Density-matrix bounds for the phosphaethynolate ion (PCO⁻) as O–C–P bends, (8e, 6o)

The model geometry is linear, with these bond lengths in Å: C–O 1.20; C–P 1.62. From there the angle O–C–P is set to θ = 90°, 105°, 120°, 135°, 150°, 165° and 180°. At each point H is the Coulomb Hamiltonian of 8 electrons in the 6 natural orbitals of a ¹A′ CASSCF/cc-pVDZ solution, with 11 inner orbitals (10 a′, 1 a″) kept full. This finite model is defined by its integrals in double precision, and its lower bounds say nothing about the continuum.

Orbitals at 165° (Cs labels; main atomic weights):
1 (a″): π(C–O, C–P); C 2p 44%, O 2p 29%
2 (a′): in-plane π(C–O, C–P); C 2p 42%, O 2p 32%
3 (a″): nonbonding π; O 2p 52%, P 3p 47%
4 (a′): nonbonding; O 2p 49%, P 3p 48%
5 (a′): in-plane π*(C–O, C–P); C 2p 51%, P 3p 26%
6 (a″): π*(C–O, C–P); C 2p 53%, P 3p 25%

E(θ) is H's lowest singlet eigenvalue, in millihartree (mEh) from −453.464 hartree. The correlation energy will mean its depth below the restricted Hartree–Fock solution of H that is reached from Φ, the closed-shell determinant of these orbitals with most weight in that state. How do the lower bounds hold up along this path, and do MP2 or coupled cluster fall below them?

Energy bounds are rounded outwards (lower ones down, upper ones up), and MP2, CCSD and CCSD(T) energies towards E. The bounds' gaps, and the percentages that follow, come from the printed numbers.

⟨H⟩ is linear in the one- and two-electron density matrices (the moments), so its minimum under conditions that every state obeys is a lower bound, here certified in interval arithmetic. The minimizing moments are called the optimum. With annihilators a, occupations n = a†a and their total N, ⟨B†B⟩ ≥ 0 for any linear combination B of monomials aa (D), a†a† (Q) or a†a (G). For aaa (T1) or a†aa (T2), the three-electron terms cancel in ⟨B†B + BB†⟩ ≥ 0. The moments are spin-invariant, and obey the sum rules ⟨X(N − 8)⟩ = ⟨XS_z⟩ = 0 for X = 1 or a†a.

Full CI gives the trial state Ψ (¹A′), which is numerically exact, so the gaps below are the lower bounds' own slack.
θ | natural occupations | weight of Φ | correlation energy | E ≤
90° | 1.99 1.98 1.96 1.88 0.14 0.06 | 0.91 | 86.6 | 75.656
105° | 1.99 1.97 1.95 1.19 0.84 0.06 | 0.56 | 132 | 76.456
120° | 1.97 1.96 1.94 1.87 0.17 0.09 | 0.88 | 97.1 | 15.722
135° | 1.97 1.96 1.94 1.92 0.12 0.09 | 0.90 | 89.0 | −33.638
150° | 1.97 1.97 1.95 1.94 0.09 0.08 | 0.92 | 83.0 | −64.295
165° | 1.98 1.97 1.95 1.95 0.08 0.08 | 0.93 | 78.9 | −80.882
180° | 1.98 1.98 1.95 1.95 0.07 0.07 | 0.93 | 77.4 | −86.075

Lower bounds, with each gap as a share of the correlation energy:
θ | DQ | DQG | DQG+T1 | DQG+T1+T2
90° | −121.3 (227%) | 70.67 (5.8%) | 71.57 (4.7%) | 75.182 (0.55%)
105° | −91.2 (127%) | 67.79 (6.6%) | 69.76 (5.1%) | 75.953 (0.38%)
120° | −143.2 (164%) | 9.21 (6.7%) | 10.03 (5.9%) | 15.225 (0.51%)
135° | −187.2 (173%) | −38.75 (5.7%) | −38.08 (5.0%) | −34.009 (0.42%)
150° | −212.3 (178%) | −68.53 (5.1%) | −67.98 (4.4%) | −64.581 (0.34%)
165° | −225.9 (184%) | −84.51 (4.6%) | −84.04 (4.0%) | −81.106 (0.28%)
180° | −230.6 (187%) | −89.45 (4.4%) | −89.00 (3.8%) | −86.275 (0.26%)
mean seconds | 0.08 | 0.2 | 0.3 | 1.2

Next is the DQG optimum, uncertified. An eigenvalue is the least value of a condition's mean square over B with coefficients of norm 1 (– if above −10⁻⁵).
θ | DQG gap | largest difference from Ψ's occupations | T1 eigenvalue | T2 eigenvalue | gap closed by T1
90° | 4.986 | 0.018 | −0.0057 | −0.0080 | 18%
105° | 8.666 | 0.040 | −0.011 | −0.019 | 23%
120° | 6.512 | 0.025 | −0.0088 | −0.013 | 13%
135° | 5.112 | 0.015 | −0.0064 | −0.0091 | 13%
150° | 4.235 | 0.010 | −0.0048 | −0.0063 | 13%
165° | 3.628 | 0.0082 | −0.0036 | −0.0045 | 13%
180° | 3.375 | 0.0075 | −0.0031 | −0.0040 | 13%

At 105°, where the DQG gap is largest in mEh, Ψ has the leading weights |222200⟩ 0.563, |222020⟩ 0.387, |211211⟩ 0.014 (digits are occupations of that point's natural orbitals, in order). The DQG optimum violates T2, for example on orbitals 3 [mixed π] and 6 [π*(C–O, C–P)]. For B = a†₆↓a₆↑a₃↑ (braces are anticommutators), {B†, B} = n₃↑n₆↑(1−n₆↓) + (1−n₃↑)(1−n₆↑)n₆↓ = n₆↓ + n₃↑n₆↑ − n₃↑n₆↓ − n₆↑n₆↓ has the mean 0.0026 in Ψ, but −0.0013 in that optimum. Alone, this inequality gives E ≥ 67.82, closing 0.3% of the gap.

That optimum also violates T1, for example on orbitals 1 [π(C–P)], 3 [mixed π], 5 [mixed] and 6 [π*(C–O, C–P)]. Take B₁ = a₆↑a₅↓a₅↑ and B₂ = a₆↑a₃↑a₁↓.
rounded mean of | Ψ | DQG
{B₁†, B₁} = n₅↑n₅↓n₆↑ + (1−n₅↑)(1−n₅↓)(1−n₆↑) = 1 − n₅↑ − n₅↓ − n₆↑ + n₅↑n₅↓ + n₅↑n₆↑ + n₅↓n₆↑ | 0.5767 | 0.5717
{B₂†, B₂} = n₁↓n₃↑n₆↑ + (1−n₁↓)(1−n₃↑)(1−n₆↑) | 0.0024 | 0.0001
{B₁†, B₂} = [n₆↑ + (1−n₆↑)]a†₅↑a†₅↓a₃↑a₁↓ = a†₅↑a†₅↓a₃↑a₁↓ | −0.0065 | −0.0239
In the last column the cross term's size exceeds the Cauchy–Schwarz limit √(0.5717×0.0001) = 0.0076. For B = B₁ + 16B₂, ⟨B†B + BB†⟩ = 0.5717 + 256×0.0001 − 32×0.0239 = −0.1675, against 0.9831 in Ψ. Alone, this 2×2 block gains next to nothing.

At 165°, Ψ has the leading weights |222200⟩ 0.926, |221111⟩ 0.025, |222020⟩ 0.011. The DQG optimum violates T2, for example on orbitals 1 [π(C–O, C–P)], 2 [in-plane π(C–O, C–P)], 3 [nonbonding π], 4 [nonbonding], 5 [in-plane π*(C–O, C–P)] and 6 [π*(C–O, C–P)]. Take B₁ = a†₃↓a₆↑a₄↑, B₂ = a†₁↓a₆↑a₂↑ and B₃ = a†₆↓a₆↑a₅↑.
rounded mean of | Ψ | DQG
{B₁†, B₁} = (1−n₃↓)n₄↑n₆↑ + n₃↓(1−n₄↑)(1−n₆↑) = n₃↓ − n₃↓n₄↑ − n₃↓n₆↑ + n₄↑n₆↑ | 0.0229 | 0.0303
{B₂†, B₂} = (1−n₁↓)n₂↑n₆↑ + n₁↓(1−n₂↑)(1−n₆↑) | 0.0134 | 0.0159
{B₃†, B₃} = n₅↑n₆↑(1−n₆↓) + (1−n₅↑)(1−n₆↑)n₆↓ | 0.0157 | 0.0106
{B₁†, B₂} = [n₆↑ + (1−n₆↑)]a†₁↓a†₄↑a₃↓a₂↑ = a†₁↓a†₄↑a₃↓a₂↑ | 0.0009 | −0.0001
{B₁†, B₃} = [n₆↑ + (1−n₆↑)]a†₄↑a†₆↓a₅↑a₃↓ = a†₄↑a†₆↓a₅↑a₃↓ | 0.0160 | 0.0172
{B₂†, B₃} = [n₆↑ + (1−n₆↑)]a†₂↑a†₆↓a₅↑a₁↓ = a†₂↑a†₆↓a₅↑a₁↓ | −0.0068 | −0.0074
For B = B₁ − B₂ − 2B₃, the last column gives ⟨B†B + BB†⟩ = 0.0303 + 0.0159 + 4×0.0106 + 2×0.0001 − 4×0.0172 − 4×0.0074 = −0.0096, against 0.0061 in Ψ. Alone, this 3×3 block gives E ≥ −84.38, closing 3.6% of the gap.

That optimum also violates T1, for example on orbitals 2 [in-plane π(C–O, C–P)], 4 [nonbonding] and 5 [in-plane π*(C–O, C–P)]. Take B₁ = a₄↑a₂↓a₂↑, B₂ = a₅↑a₄↓a₂↑ and B₃ = a₅↓a₅↑a₄↑.
rounded mean of | Ψ | DQG
{B₁†, B₁} = n₂↑n₂↓n₄↑ + (1−n₂↑)(1−n₂↓)(1−n₄↑) = 1 − n₂↑ − n₂↓ − n₄↑ + n₂↑n₂↓ + n₂↑n₄↑ + n₂↓n₄↑ | 0.95522 | 0.95393
{B₂†, B₂} = n₂↑n₄↓n₅↑ + (1−n₂↑)(1−n₄↓)(1−n₅↑) | 0.01487 | 0.01347
{B₃†, B₃} = n₄↑n₅↑n₅↓ + (1−n₄↑)(1−n₅↑)(1−n₅↓) | 0.00788 | 0.00917
{B₁†, B₂} = [n₂↑ + (1−n₂↑)]a†₂↓a†₄↑a₅↑a₄↓ = a†₂↓a†₄↑a₅↑a₄↓ | −0.00385 | −0.00405
{B₁†, B₃} = [n₄↑ + (1−n₄↑)]a†₂↑a†₂↓a₅↓a₅↑ = a†₂↑a†₂↓a₅↓a₅↑ | −0.07747 | −0.08976
{B₂†, B₃} = −[n₅↑ + (1−n₅↑)]a†₂↑a†₄↓a₅↓a₄↑ = −a†₂↑a†₄↓a₅↓a₄↑ | 0.00385 | 0.00405
For B = B₁ − 3B₂ + 10B₃, the last column gives ⟨B†B + BB†⟩ = 0.95393 + 9×0.01347 + 100×0.00917 + 6×0.00405 − 20×0.08976 − 60×0.00405 = −0.02174, against 0.11975 in Ψ. Alone, this 3×3 block gains next to nothing.

At 180°, Ψ has the leading weights |222200⟩ 0.928, |221111⟩ 0.024, |220220⟩ 0.010. The DQG optimum violates T2, for example on orbitals 1, 2 [π(C–O, C–P)], 3, 4 [nonbonding π] and 5, 6 [π*(C–O, C–P)]. Take B₁ = a†₄↓a₆↑a₃↑, B₂ = a†₂↓a₆↑a₁↑ and B₃ = a†₆↓a₆↑a₅↑.
rounded mean of | Ψ | DQG
{B₁†, B₁} = n₃↑(1−n₄↓)n₆↑ + (1−n₃↑)n₄↓(1−n₆↑) = n₄↓ − n₃↑n₄↓ + n₃↑n₆↑ − n₄↓n₆↑ | 0.0224 | 0.0293
{B₂†, B₂} = n₁↑(1−n₂↓)n₆↑ + (1−n₁↑)n₂↓(1−n₆↑) | 0.0123 | 0.0150
{B₃†, B₃} = n₅↑n₆↑(1−n₆↓) + (1−n₅↑)(1−n₆↑)n₆↓ | 0.0153 | 0.0105
{B₁†, B₂} = [n₆↑ + (1−n₆↑)]a†₂↓a†₃↑a₄↓a₁↑ = a†₂↓a†₃↑a₄↓a₁↑ | 0.0009 | 0.0000
{B₁†, B₃} = [n₆↑ + (1−n₆↑)]a†₃↑a†₆↓a₅↑a₄↓ = a†₃↑a†₆↓a₅↑a₄↓ | 0.0155 | 0.0166
{B₂†, B₃} = [n₆↑ + (1−n₆↑)]a†₁↑a†₆↓a₅↑a₂↓ = a†₁↑a†₆↓a₅↑a₂↓ | −0.0066 | −0.0071
For B = B₁ − B₂ − 2B₃, the last column gives ⟨B†B + BB†⟩ = 0.0293 + 0.0150 + 4×0.0105 − 2×0.0000 − 4×0.0166 − 4×0.0071 = −0.0085, against 0.0057 in Ψ. Alone, this 3×3 block, the better of two tried, gives E ≥ −89.31, closing 4.1% of the gap.

MP2, CCSD (iterated from the CISD amplitudes) and CCSD(T) are floating-point values for the same H, on the restricted Hartree–Fock solution that Φ relaxes to.
θ | HOMO–LUMO gap (hartree) | MP2 | CCSD | CCSD(T)
90° | 0.42 | 92.9 | 80.6 | 76.69
105° | 0.24 | 130.5 | 92.3 | 79.1
120° | 0.37 | 38.0 | 27.9 | 18.3
135° | 0.43 | −17.0 | −23.2 | −31.74
150° | 0.48 | −50.1 | −55.2 | −62.79
165° | 0.52 | −68.1 | −72.7 | −79.61
180° | 0.54 | −73.8 | −78.2 | −84.88
All the values shown lie above the upper bounds, and so above E.

One point's lower bound and another's upper bound enclose E(105°) − E(180°), which the trial energies put at 162.531.
conditions | at least | at most | width over that
DQG | 67.79 − (−86.075) = 153.865 | 76.456 − (−89.45) = 165.906 | 7.4%
DQG+T1 | 69.76 − (−86.075) = 155.835 | 76.456 − (−89.00) = 165.456 | 5.9%
DQG+T1+T2 | 75.953 − (−86.075) = 162.028 | 76.456 − (−86.275) = 162.731 | 0.43%
DQG proves that 180° is the lowest of these points in this orbital space, whereas DQ cannot rule out 90°, 105°, 120°, 135°, 150° or 165°.